Ising model on the stacked honeycomb lattice, with J₁, J₂, J₃, W and h

The infinite stacked honeycomb lattice consists of the integer points (x, y, z) with x − y not divisible by 3, with metric R² = x² + xy + y² + 2z². Each site has a spin σ = ±1, and H = Σ J σᵢσⱼ + Σ W σᵢσⱼσₖ − Σ h σᵢ, counting each pair once, with couplings labelled by symmetry class. W acts on every image of the triangle (1,0,0), (2,0,0), (0,1,0) (3 per site).

class | R² | example | pairs per site
1 | 1 | (1,0,0) to (0,1,0) | 3/2
2 | 2 | (1,0,0) to (1,0,1) | 1
3 | 3 | (0,1,0) to (1,0,1), Δz = ±1 | 3

Bound the ground-state energy per site, E₀, for (J₁, J₂, J₃, W, h) = (10, −3, 7, 4, 78), (−3, −1, 1, 1, 5) and (5, 4, 2, −2, 12).

With spatial averages M = ⟨σ⟩, C = ⟨σᵢσⱼ⟩ and T = ⟨σᵢσⱼσₖ⟩, the energy per site is E = (3/2)J₁C₁ + J₂C₂ + 3J₃C₃ + 3WT − hM. An inequality that holds in every state of a small cluster can be averaged over all the cluster's symmetry images. That makes it a linear constraint on these moments in any configuration, periodic or not. Below, a, b, c, … are the values on a cluster's sites, in order, and brackets give the classes of their pairs. Each step adds a constraint that the last optimum violates, and minimizes E again. The steps were picked from a wider search, with the final certificate known.

For (10, −3, 7, 4, 78), E = −78M + 15C₁ − 3C₂ + 21C₃ + 12T. Term by term, E ≥ −129 at the moments (M, C₁, C₂, C₃, T) = (1, −1, 1, −1, −1).
On the pair a (0,1,0), b (1,0,1) [in class 3], L₁ = ⟨(1−a)(1−b)⟩ = 1 − 2M + C₃ ≥ 0. It was −2 at the last optimum; now linear programming gives E ≥ −87 at (1, −1, 1, 1, −1).
On (1,0,0), (0,1,0) [in class 1], L₂ = ⟨(1−a)(1−b)⟩ = 1 − 2M + C₁ ≥ 0. It was −2; now E ≥ −57 at (1, 1, 1, 1, −1).
On the triangle a (1,0,0), b (2,0,0), c (0,1,0), add these lines, whose means follow the arrows:
  −(b + c) → −2M
  −(ab + ac) → −2C₁
  2abc → 2T
Over 2³ states the least sum is −2, so L₃ = 1 − M − C₁ + T ≥ 0. It was −2; now E ≥ −53 at (1/3, −1/3, 1, −1/3, −1).
On the centred triangle a (1,−1,0), b (1,0,0), c (2,0,0), d (0,1,0), add:
  −b → −M
  abc + abd + bcd → 3T
Over 2⁴ states the least sum is −2, so L₄ = 2 − M + 3T ≥ 0. It was −4/3; now E ≥ −48 at (1/2, 0, 1, 0, −1/2).
The certificate is E + 48 = 21L₁ + (63/4)L₂ + (3/4)L₃ + (15/4)L₄ + 3(1 − C₂), in which no term is negative. From above, a search of periodic cells suggests σ = −1 only at (0,1,0), (2,1,0), with periods (0,0,1), (2,2,0), (−2,4,0) (8-site cell). Per cell 6 of 12, 0 of 8 and 12 of 24 pairs are antiparallel, which matches the optimum, so E₀ = −48.
Relative to the ordering energy (a uniformly random configuration’s energy minus this one’s), 48, the gap went 169%, 81%, 19%, 10%, 0, and dropping one constraint reopens it to 56% (L₁), 65% (L₂), 2.1% (L₃) or 10% (L₄). The simpler choice of σ = −1 only where x − y ≡ 1, 5 mod 9 (6-site cell) has moments (1/3, −1/3, 1, −1/3, −5/9), so the certificate's nonzero term is L₃ = 4/9, and it lies (3/4)·(4/9) = 1/3 above the lower bound.

For (−3, −1, 1, 1, 5), E = −5M − (9/2)C₁ − C₂ + 3C₃ + 3T. With L₁ to L₄, E ≥ −17/2 at (0, 1, 1, −1, 0).
On (1,0,0), (0,1,0), (1,0,1) [ab in class 1; ac in 2; bc in 3], ⟨(b+c−a)²⟩ = 3 − 2C₁ − 2C₂ + 2C₃ ≥ 1, as the sum is odd, so L₅ = 1 − C₁ − C₂ + C₃ ≥ 0. It was −2; now E ≥ −13/2 at (0, 1, −1, −1, 0).
The certificate is E + 13/2 = L₁ + 3L₃ + (3/2)L₅ + (1/2)(1 + C₂) + (1/2)(1 + C₃). Take σ = −1 only where z ≡ 0 mod 2 (4-site cell). Per cell 0 of 6, 4 of 4 and 12 of 12 pairs are antiparallel, which matches the optimum, so E₀ = −13/2.
Relative to the ordering energy, 13/2, the gap went 31%, 0, and dropping one constraint reopens it to 31% (L₁), 31% (L₃) or 31% (L₅). As C₁ = 1 − L₅ − (1 + C₂) + (1 + C₃), and C₁ ≤ 1 always, any configuration within ε of E₀ has 1 − 2ε ≤ C₁ ≤ 1.

For (5, 4, 2, −2, 12), E = −12M + (15/2)C₁ + 4C₂ + 6C₃ − 6T. With L₁ to L₅, E ≥ −47/2 at (0, −1, −1, −1, 1).
On the sites of L₅, (a+b+c)² ≥ 1 gives L₆ = 1 + C₁ + C₂ + C₃ ≥ 0. It was −2; now E ≥ −16 at (1/2, 0, −1, 0, 1).
On (1,0,0), (1,0,1) [in class 2], L₇ = ⟨(1−a)(1−b)⟩ = 1 − 2M + C₂ ≥ 0. It was −1; now E ≥ −95/6 at (1/3, −1/3, −1/3, −1/3, 1).
On the sites of L₃, add:
  −(b + c) → −2M
  ab + ac → 2C₁
  −2abc → −2T
Over 2³ states the least sum is −2, so L₈ = 1 − M + C₁ − T ≥ 0. It was −2/3; now E ≥ −129/10 at (1/5, 1/5, −3/5, −3/5, 1).
On the rectangle a (1,0,0), b (0,1,0), c (1,0,1), d (0,1,1) [ab, cd in 1; ac, bd in 2; ad, bc in 3], ⟨(a+b+c+d−1)²⟩ = 5 − 8M + 4C₁ + 4C₂ + 4C₃ ≥ 1, so L₉ = 1 − 2M + C₁ + C₂ + C₃ ≥ 0. It was −2/5; now E ≥ −12 at (0, 0, 0, −1, 1).
On a (1,−1,0), b (1,0,0), c (2,0,0), d (0,1,0), e (1,0,1), f (0,1,1), add:
  −(a + c) − 2b − 4(d + e) − 6f → −18M
  6ef + 4bd + ab + bc → 12C₁
  6df + 4be → 10C₂
  6bf + 2(ae + ce + de) → 12C₃
  −2(abc + abd + bcd) → −6T
Over 2⁶ states the least sum is −14, so L₁₀ = 7 − 9M + 6C₁ + 5C₂ + 6C₃ − 3T ≥ 0. It was −2; now E ≥ −145/14 at (1/7, 1/7, 1/7, −5/7, 1).
On a (2,−2,0), b (3,−2,0), c (0,−1,0), d (1,−1,0), e (3,−1,0), f (−1,0,0), g (1,0,0), k (2,0,0), l (−1,1,0), m (0,1,0), o (2,1,0), p (0,2,0), r (1,2,0), add:
  −4(d + k + m) − 12g → −24M
  3(ab + ad + be + cd + cf + ek + fl + ko + lm + mp + or + pr) → 36C₁
  −2(dgk + dgm + gkm) − 3(abd + adg + bek + cdf + cdg + egk + flm + gko + glm + gmp + kor + mpr) − 6(acd + eko + lmp) → −60T
Over 2¹³ states the least sum is −48, so L₁₁ = 4 − 2M + 3C₁ − 5T ≥ 0. It was −6/7; now E ≥ −10 at (1/3, 0, 0, −1/3, 2/3).
The certificate is E + 10 = (5/4)L₁ + (5/4)L₈ + (1/4)L₉ + (3/4)L₁₀ + (1/2)L₁₁. Take σ = −1 only at (0,−1,0), (3,−1,0), (4,−1,0), (−1,0,0), (1,0,0), (0,1,0), (2,1,0), (3,1,0), (0,2,0), (4,2,0), (1,3,0), (2,3,0), (4,3,0), (−1,4,0), (2,4,0), with periods (0,0,2), (6,0,0), (0,6,0) (48-site cell). Per cell 27 of 72, 30 of 48 and 90 of 144 pairs are antiparallel, and the moments are (3/8, 1/4, −1/4, −1/4, 19/24), so −10 ≤ E₀ ≤ −79/8. The gap, (5/4)·(1/12) + (1/2)·(1/24) = 1/8, comes from L₈ = 1/12 and L₁₁ = 1/24. The search did not close it.
Relative to the ordering energy, 79/8, the gap went 138%, 62%, 60%, 31%, 22%, 4.9%, 1.3%, and dropping one constraint widens it to 7.6% (L₁), 3.4% (L₈), 1.4% (L₉), 9.7% (L₁₀) or 4.9% (L₁₁). The simpler choice of σ = −1 only where x − y ≡ 2 mod 3 (2-site cell) has moments (0, −1, 1, −1, 0), so the certificate's nonzero term is L₁₁ = 1, and it lies (1/2)·1 = 1/2 above the lower bound.

The searches whose results were kept took 2 s.